Which solvable potential comes closest to a sum of two powers in two dimensions?

In the continuum in two dimensions, H = −∇² + V(r) (ħ = 1, mass ½), with V(r) = r² − 15/√r. With n radial nodes, bound the levels (n = 0, m = 0), (n = 0, |m| = 1), (n = 1, m = 0) and (n = 1, |m| = 1) by pointwise comparison with solvable potentials. Errors, in brackets, are relative to the kinetic energy.

Bounds are rounded outwards (lower ones down, upper ones up). Errors and the gap come from the printed numbers.

Let U be V plus the centrifugal term. If U − W ≥ c everywhere, min–max puts each level above c plus W's level, and U − W ≤ c puts it below. Each c is proved in interval arithmetic, for rounded parameters. Only some of the forms tried are listed. On each side the last is the best, leaving aside any that barely improves on a simpler one. Errors are measured from the middle of the node count's interval.

For n = 0, m = 0, U = r² − 15/√r − 0.25/r², and a validated node count gives −23.737 < E < −23.736, with a kinetic energy near 8.16.
- The Coulomb form, W = s(s − 1)/r² − b/r, has the level −b²/(2n + 2s)². With s = 0.5 and b = 3.04: W = −0.25/r² − 3.04/r and U − W ≥ −18.477, tightest at r ≈ 0.16. Adding −(3.04/1)² ≈ −9.242 gives E ≥ −27.72 (49%).
- From below, the search found no gain from moving s away from 0.5 in the Coulomb form.
- The trigonometric Rosen–Morse form, W = s(s − 1)α²/sin²(αr) − bα cot(αr), has the level −b²/(2n + 2s)² + α²(n + s)² inside a wall at π/α. With α = 1.3, s = 1 and b = 5.63: W = −7.319 cot(1.3r) and U − W ≤ −12.205, tightest at r ≈ 0.23. Adding 1.3² − (5.63/2)² ≈ −6.234 gives E ≤ −18.43 (65%).
The gap is 114%. This is how far the two best curves lie from U:
r | 0.041 | 0.12 | 0.28 | 0.53 | 0.86
probability inside r | 2% | 14% | 50% | 85% | 98%
Coulomb, below | 18.5 | 0.5 | 1.1 | 3.9 | 6.6
trigonometric Rosen–Morse, above | 73.4 | 1.9 | 0.04 | 0.1 | 0.008

For n = 0, |m| = 1, U = r² − 15/√r + 0.75/r², and a validated node count gives −11.776 < E < −11.775, with a kinetic energy near 5.27.
- Coulomb, with s = 1.5 and b = 6.74: W = 0.75/r² − 6.74/r and U − W ≥ −7.817, tightest at r ≈ 0.67. Adding −(6.74/3)² ≈ −5.048 gives E ≥ −12.87 (21%).
- The Pöschl–Teller form, W = α²s(s − 1)/sinh²(αr) − α²b(b + 1) sech²(αr), has the level −α²(b − s − 2n)² if b > s + 2n. With α = 1.2, s = 1.19 and b = 2.65: W = 0.325584/sinh²(1.2r) − 13.9284 sech²(1.2r) and U − W ≥ −9.146, tightest at r ≈ 0.33 and 1.0. Adding −(1.2·1.46)² ≈ −3.070 gives E ≥ −12.22 (8.4%).
- The oscillator form, W = s(s − 1)/r² + b²r², has the level b(4n + 2s + 1). With s = 1.5 and b = 2.36: W = 0.75/r² + 5.5696r² and U − W ≤ −19.506, tightest at r ≈ 0.92. Adding 2.36·4 ≈ 9.440 gives E ≤ −10.06 (33%).
- Trigonometric Rosen–Morse, with α = 1.1, s = 1.68 and b = 6.46: W = 1.382304/sin²(1.1r) − 7.106 cot(1.1r) and U − W ≤ −11.369, tightest at r ≈ 0.33 and 1.1. Adding 1.848² − (6.46/3.36)² ≈ −0.281 gives E ≤ −11.65 (2.4%).

For n = 1, m = 0, U = r² − 15/√r − 0.25/r², and a validated node count gives −9.609 < E < −9.608, with a kinetic energy near 5.57.
- Coulomb, with s = 0.5 and b = 6.72: W = −0.25/r² − 6.72/r and U − W ≥ −7.847, tightest at r ≈ 0.67. Adding −(6.72/3)² ≈ −5.018 gives E ≥ −12.87 (59%).
- Oscillator, with s = 0.5 and b = 1.67: W = −0.25/r² + 2.7889r² and U − W ≤ −16.17, tightest at r ≈ 1.3. Adding 1.67·6 ≈ 10.020 gives E ≤ −6.15 (62%).
- Trigonometric Rosen–Morse, with α = 1.1, s = 1 and b = 5.91: W = −6.501 cot(1.1r) and U − W ≤ −10.624, tightest at r ≈ 0.18 and 1.5. Adding 2.2² − (5.91/4)² ≈ 2.657 gives E ≤ −7.96 (30%).

For n = 1, |m| = 1, U = r² − 15/√r + 0.75/r², and a validated node count gives −5.204 < E < −5.203, with a kinetic energy near 6.09.
- Coulomb, with s = 1.5 and b = 11: W = 0.75/r² − 11/r and U − W ≥ −3.101, tightest at r ≈ 1.1. Adding −(11/5)² ≈ −4.840 gives E ≥ −7.95 (45%).
- Pöschl–Teller, with α = 0.66, s = 1.1 and b = 6.17: W = 0.047916/sinh²(0.66r) − 19.27046484 sech²(0.66r) and U − W ≥ −1.735, tightest at r ≈ 0.34 and 1.8. Adding −(0.66·3.07)² ≈ −4.1055 gives E ≥ −5.85 (11%).
- Oscillator, with s = 1.5 and b = 1.43: W = 0.75/r² + 2.0449r² and U − W ≤ −14.521, tightest at r ≈ 1.7. Adding 1.43·8 ≈ 11.440 gives E ≤ −3.08 (35%).
- Trigonometric Rosen–Morse, with α = 0.88, s = 1.81 and b = 8.13: W = 1.13534784/sin²(0.88r) − 7.1544 cot(0.88r) and U − W ≤ −8.935, tightest at r ≈ 0.39 and 1.9. Adding 2.4728² − (8.13/5.62)² ≈ 4.022 gives E ≤ −4.91 (4.8%).

By these comparisons, the step from (n = 0, |m| = 1) up to (n = 1, m = 0) is between −1.3 and 4.3, which leaves their order open.